Bound states of a network with eight attractive vertices and four leads

The wires are AC, BD, CF, EJ, FH, HI, HJ, IK, KM, LN of length 1; AB, DE, DG, HN, IL of length 2. Half-infinite leads start at A, D, E and K. A continuous ψ has the energy ∫ψ′² + Σαψ(vertex)², with α = −3 at B, G, H and L; α = −2 at I, J, K and N; α = 0 at E and M; α = 2 at A, C, D and F. Count the levels λ = −κ² below the continuum, and bound them.

Bounds on λ and κ are rounded outwards (lower ones down, upper ones up), and for the supersolution κ coth κℓ is rounded down and κ/sinh κℓ up. Percentages and factors come from the printed bounds, and are rounded up.

For given vertex values, named after the vertices, the least energy is approached with ψ linear on the wires and nearly constant on the leads:

7A²/2 − 3B²/2 + 4C² + 4D² + 3E²/2 + 4F² − 5G²/2 + H²/2 + I²/2 − 3L²/2 + M² − N²/2 − AB − 2AC − 2BD − 2CF − DE − DG − 2EJ − 2FH − 2HI − 2HJ − HN − 2IK − IL − 2KM − 2LN
= −(5/2)(G + D/5)² + (M − K)² − (K + I)² + (7/2)(A − B/7 − 2C/7)² − (11/7)(B + C/11 + 7D/11)² + (41/11)(C + D/41 − 11F/41)² + (1941/410)(D − 205E/1941 + 10F/1941)² + (2809/1941)(E + 5F/2809 − 1941J/2809)² + (10482/2809)(F − 2809H/10482 + 5J/10482)² − (7243/10482)(J + 10477H/7243)² + (24305/14486)(H − 14486I/24305 − 7243N/24305)² + (43943/48610)(I − 24305L/43943 − 14486N/43943)² − (78067/43943)(L + 51186N/78067)² + (1288/78067)N².

With five negative squares, there are exactly five negative levels.

Cutting every wire at its midpoint lowers all levels, and forcing ψ = 0 at a vertex's neighbours raises the lowest. Either way, each attractive vertex is left at the centre of a star, whose κ solves one equation.

vertex | cut star | pinned star
B, L | κ[tanh(κ/2) + tanh(κ)] = 3, κ ≤ 1.803 | κ[coth(κ) + coth(2κ)] = 3, κ ≥ 1.4
G | κ[tanh(κ)] = 3, κ ≤ 3.015 | κ[coth(2κ)] = 3, κ ≥ 2.99
H | κ[3 tanh(κ/2) + tanh(κ)] = 3, κ ≤ 1.217 | unbound: Σ1/ℓ = 7/2 ≥ 3
I | κ[2 tanh(κ/2) + tanh(κ)] = 2, κ ≤ 1.107 | unbound: Σ1/ℓ = 5/2 ≥ 2
J | κ[2 tanh(κ/2)] = 2, κ ≤ 1.544 | unbound: Σ1/ℓ = 2 ≥ 2
K | κ[1 + 2 tanh(κ/2)] = 2, κ ≤ 1.028 | unbound: Σ1/ℓ = 2 ≥ 2
N | κ[tanh(κ/2) + tanh(κ)] = 2, κ ≤ 1.362 | κ[coth(κ) + coth(2κ)] = 2, κ ≥ 0.742

So −9.10 ≤ λ₁ ≤ −8.94.

For given vertex values, the least energy plus κ²∫ψ² is a quadratic form. Its matrix Q has the diagonal α + κ×(leads) + Σκ coth κℓ and the off-diagonals −κ/sinh κℓ. At κ = 3.01, (κ coth κℓ, κ/sinh κℓ) is (3.024, 0.298) for ℓ = 1; (3.010, 0.015) for ℓ = 2. Rounded down and applied to (1, 1, 1, 1, 1, 1, 20, 1, 1, 1, 1, 1, 1, 1), Q gives

A: 11.044×1 − 0.015×1 − 0.298×1 = 10.731
B: 3.034×1 − 0.015×1 − 0.298×1 = 2.721
C: 8.048×1 − 0.298×(1 + 1) = 7.452
D: 14.054×1 − 0.298×1 − 0.015×(1 + 20) = 13.441
E: 9.044×1 − 0.015×1 − 0.298×1 = 8.731
F: 8.048×1 − 0.298×(1 + 1) = 7.452
G: 0.010×20 − 0.015×1 = 0.185
H: 9.082×1 − 0.298×(1 + 1 + 1) − 0.015×1 = 8.173
I: 7.058×1 − 0.298×(1 + 1) − 0.015×1 = 6.447
J: 4.048×1 − 0.298×(1 + 1) = 3.452
K: 7.058×1 − 0.298×(1 + 1) = 6.462
L: 3.034×1 − 0.015×1 − 0.298×1 = 2.721
M: 3.024×1 − 0.298×1 = 2.726
N: 4.034×1 − 0.015×1 − 0.298×1 = 3.721

Such a positive vector with no negative row (a supersolution) makes Q positive semidefinite, so λ₁ ≥ −9.0601. In general Q has one negative pivot for each level below −κ². Take the pivots from A to N.

At κ = 3 they are 11.0, 3.01, 8.02, 14.0, 9.01, 8.02, 2.1×10⁻⁵, 9.03, 7.02, 4.01, 7.02, 3.01, 3.00, 3.99, and at 2.999 the negative one is G's −0.00098, so −9.0000 ≤ λ₁ ≤ −8.9940.
At κ = 1.603 they are 6.95, 0.344, 5.41, 7.24, 4.95, 5.39, −1.39, 3.74, 2.96, 1.26, 2.93, 0.341, 1.58, 0.0085, and at 1.602 the negative ones are G's −1.4 and N's −0.0016, so −2.5697 ≤ λ₂ ≤ −2.5664.
At κ = 1.446 they are 6.52, 0.067, 5.15, 0.178, 4.37, 5.13, −1.70, 3.20, 2.52, 0.940, 2.47, 0.060, 1.40, −7.77, and at 1.445 the negative ones are D's −0.042, G's −1.0 and N's −8.1, so −2.0910 ≤ λ₃ ≤ −2.0880.
At κ = 1.053 they are 5.48, −0.583, 4.56, 7.77, 3.47, 4.54, −1.92, 1.97, 1.42, 0.043, 0.215, −1.77, 0.023, 1.35, and at 1.052 the negative ones are B's −0.58, G's −1.9, L's −2.7 and M's −0.13, so −1.1089 ≤ λ₄ ≤ −1.1067.
At κ = 0.81 they are 4.90, −0.937, 4.26, 6.63, 2.88, 4.23, −2.14, 1.31, 0.681, −1.03, 0.682, −1.05, 0.094, 0.024, and at 0.809 the negative ones are B's −0.94, G's −2.1, J's −1.0, L's −1.1 and N's −0.049, so −0.6561 ≤ λ₅ ≤ −0.6544.

Against those upper bounds, κ² of the deepest cut stars overstates the binding energies by at most 1.1%, 27%, 56%, a factor of 2.2 and a factor of 2.9, and the supersolution, with κ set just above the numerical ground state's, overstates the first by at most 0.74%.